An exciton in a spherical nanocrystal with an ionized acceptor

An electron (1) and a hole (2) have the mass ratio m₂/m₁ = 1.5. In excitonic units, without image forces, H = −0.3∇₁² − 0.2∇₂² + 2/r₁ − 2/r₂ − 1/r₁₂, in the continuum ball r < 0.25, with ψ = 0 at its wall. Enclose E, the lowest L = 0 level.

Bounds are rounded outwards (lower ones, floors and orbital energies down, and upper ones and Ritz values up). Gaps and differences come from the printed numbers.

With T₁ and T₂ the kinetic terms, 0.05T₁ + 0.05T₂ − 1/r₁₂ is hydrogen-like with 1/μ = 0.05, so it's at least −μ/2 ≥ −10.0. The rest, with 0.95T₁ and 0.95T₂, has independent particles. Their orbitals, bounded by local energies and named as in hydrogen, put floors under the first levels. The last column is an estimate from above, from the largest basis below.
level | orbitals | their energies | floor | Ritz value
1 | 1s 1s | 63.8, 9.1 | 62.9 | 69.7
2 | 2p 2p | 106.7, 46.3 | 143.0 | 153.5
3 | 1s 2s | 63.8, 94.5 | 148.3 | 160.3
4 | 2s 1s | 204.5, 9.1 | 203.6 | 217.3
5 | 3d 3d | 164.4, 87.8 | 242.2 | 258.1
Given a floor ρ under level 2, Temple's inequality is E ≥ ⟨H⟩ − variance/(ρ − ⟨H⟩) for ⟨H⟩ < ρ. Lehmann's method optimizes it, and can use any later floor that exceeds the previous level's Ritz value, as at levels 2, 4 and 5.

Let x₁, x₂ and x₁₂ be the distances in units of the radius. Trial functions are (1 − x₁)(1 − x₂) times a polynomial Q in them.
Q = 1 has, in the unit ball, ⟨−½∇₁²⟩ = 5, ⟨−½∇₂²⟩ = 5, ⟨1/x₁⟩ = 5/2, ⟨1/x₂⟩ = 5/2 and ⟨1/x₁₂⟩ = 25/14. In H these count 9.6, 6.4, 8, −8 and −4 times. So ⟨H⟩ ≈ 48.00 + 32.00 + 20.00 − 20.00 − 7.14, and E ≤ 72.9. With variance 1301.5, Temple subtracts 1301.5/70.14: E ≥ 54.3, which is weaker than level 1's floor.
Q = 5 + 2x₁ − 2x₂ − x₁₂ has ⟨−½∇₁²⟩ = 264099/52216, ⟨−½∇₂²⟩ = 272151/52216, ⟨1/x₁⟩ = 15293/6527, ⟨1/x₂⟩ = 18290/6527 and ⟨1/x₁₂⟩ = 12394/6527. So ⟨H⟩ ≈ 48.56 + 33.36 + 18.74 − 22.42 − 7.60, and E ≤ 70.7. With variance 717.8, Temple subtracts 717.8/72.36: E ≥ 60.7, which is weaker than level 1's floor.
Q = 14 + 25x₁ − 5x₂ − 4x₁₂ − 16x₁² − 4x₁x₂ − 3x₂² − 2x₁x₁₂ + 2x₂x₁₂ + x₁₂² has ⟨−½∇₁²⟩ ≈ 4.98593, ⟨−½∇₂²⟩ ≈ 5.22703, ⟨1/x₁⟩ ≈ 2.30876, ⟨1/x₂⟩ ≈ 2.81911 and ⟨1/x₁₂⟩ ≈ 1.89297. So ⟨H⟩ ≈ 47.86 + 33.45 + 18.47 − 22.55 − 7.57, and E ≤ 69.7. With variance 24.13, Temple subtracts 24.13/73.34: E ≥ 69.3.

All Q up to a given degree, with gaps relative to ⟨1/r₁₂⟩ ≈ 7.53:
degree | functions | level whose floor is used | Lehmann lower | Ritz upper | relative gap | seconds, given the integrals
0 | 1 | 2 | 54 | 72.9 | 2.5 | 0.007
1 | 4 | 2 | 62.6 | 70.64 | 1.1 | 0.02
2 | 10 | 2 | 69.45 | 69.660 | 0.028 | 0.02
3 | 20 | 5 | 69.624 | 69.6377 | 0.0018 | 0.02
4 | 35 | 5 | 69.63545 | 69.635821 | 4.9e-5 | 0.02
5 | 56 | 5 | 69.635751 | 69.6357811 | 4.0e-6 | 0.02
7 | 120 | 5 | 69.6357775 | 69.63577906 | 2.1e-7 | 0.03
9 | 220 | 5 | 69.63577875 | 69.63577901 | 3.5e-8 | 0.07
The first of these printed bounds to beat the floor 62.9 is at degree 2.

At degree 5, keeping only some powers of x₁₂, with the best Ritz value standing for E:
powers | functions | Lehmann | Ritz | E − Lehmann | Ritz − E
0 only | 21 | 69.42 | 69.75 | 0.22 | 0.11
0, 2, 4 | 34 | 69.566 | 69.649 | 0.070 | 0.013
0, 1 | 36 | 69.628 | 69.6387 | 0.0078 | 0.0029

The best function's kinetic energies are 47.88 and 33.40, and the central charge contributes 18.41 and −22.52 (uncertified). As the radius varies:
radius | lower | upper
0.15 | 205.296 | 205.297
0.2 | 112.291 | 112.292
0.25 | 69.635 | 69.636
0.3 | 46.669 | 46.670